A strict-correlation bound on the ground state of two electrons hopping on 8 sites of a square lattice

A finite lattice model has two spin-polarized electrons, at most one per site. The sites are A (0,0), B (1,0), C (2,0), D (0,1), E (1,1), F (2,1), G (1,2), H (2,2):

  A B C
  D E F
    G H

The Coulomb pair energy 120/r is rounded to w = 120, 85, 60, 54, 42 at squared distances r² = 1, 2, 4, 5, 8. An attraction −w to each of B and D (−170 on the site itself) gives the rounded site energies v = A −240, B −255, C −174, D −255, E −240, F −145, G −145, H −108. With n_i counting the particles on site i, the Hamiltonian is Ĥ = T + Σ v_i n_i + W, where W is the total repulsion and T hops with amplitude −t = −30 along the bonds AB, AD, BC, BE, CF, DE, EF, EG, FH, GH. E₀ is its lowest eigenvalue.

Bounds are rounded outwards (lower ones down, upper ones up). Gaps come from the printed numbers.

The pair energies are
    B   C   D   E   F   G   H
A 120  60 120  85  54  54  42
B     120  85 120  85  60  54
C          54  85 120  54  60
D             120  60  85  54
E                 120 120  85
F                      85 120
G                         120

Upper bounds. Without hopping, the best configuration (list of occupied sites) is BD, with repulsion 85 and site energy −510, so E₀ ≤ −425. A trial vector from diagonalizing 28 states gives E₀ ≤ −481.06, with ⟨n⟩ = A 0.17, B 0.64, C 0.18, D 0.78, E 0.18, F 0.05, G 0.01, H 0.004 (rounding makes them total 2.01). Gaps are relative to the 56.06 that hopping gains.

Lower bounds. For any potential u, Ĥ = (T + Σ (v_i + u_i) n_i) + (W − Σ u_i n_i). The first part describes free fermions, and is at least the sum of its lowest filled levels, which are rounded down here. The second is classical, and is at least its minimum over the 28 configurations.
1. Take u = 0. The filled levels sum to −313.45 − 260.40 = −573.85. The classical minimum is 42, at AH. So E₀ ≥ −531.85 (gap 91%).
2. Take u = −v, which leaves bare hopping. The filled levels sum to −80.29 − 42.43 = −122.72. The classical minimum is 85 − 510 = −425, at BD. So E₀ ≥ −547.72 (gap 119%).
3. Take the mean field of the trial occupations, Σ_{j≠i} w_ij ⟨n_j⟩, rounded and shifted: u = (90, 25, 41, 0, 98, 45, 40, 7). The filled levels sum to −277.45 − 245.40 = −522.85. The classical minimum is 85 − 188 = −103, at AE. So E₀ ≥ −625.85 (gap 258%).
4. Maximize over u, which is Kohn–Sham theory with the strictly correlated functional, and round: u = (27, 43, 12, 31, 47, 16, 6, 0). The filled levels sum to −277.31 − 226.69 = −504.00. The classical minimum is 85 − 74 = 11, at AE (tied with AF, BD, BG, BH and CD). So E₀ ≥ −493.00 (gap 21%).

Before u is rounded, mixtures of the free ground states and of the classical minima share one density, A 0.26, B 0.59, C 0.15, D 0.72, E 0.22, F 0.04, G 0.02, H 0.01 (uncertified; rounding makes them total 2.01). The determinant of the filled levels is itself a trial state, with energy at most −478.4. The gap of 11.94 has two sources: the trial vector lies 2.25 above step 4's sum of levels and 9.69 above its classical minimum. Eight of the vector's likeliest configurations are
configuration | repulsion W | Σu | W − Σu above its minimum | probability
BD | 85 | 74 | 0 | 0.500
CD | 54 | 43 | 0 | 0.118
DE | 120 | 78 | 31 | 0.094
AB | 120 | 70 | 39 | 0.082
BE | 120 | 90 | 19 | 0.048
AC | 60 | 39 | 10 | 0.035
DF | 60 | 47 | 2 | 0.033
AD | 120 | 58 | 51 | 0.028

Changing the hopping, with u optimized anew and each gap relative to that hopping's gain:
t | E₀ ≥, with u = 0 | E₀ ≥, best u | E₀ ≤ | gap
2 | −469.1 | −426.081 | −425.397 | 172%
8 | −479.0 | −436.44 | −430.95 | 92%
20 | −506.3 | −465.31 | −454.69 | 36%
30 | −531.9 | −493.00 | −481.06 | 21%
80 | −698.7 | −672.81 | −660.03 | 5.4%
200 | −1176.5 | −1154.07 | −1142.07 | 1.7%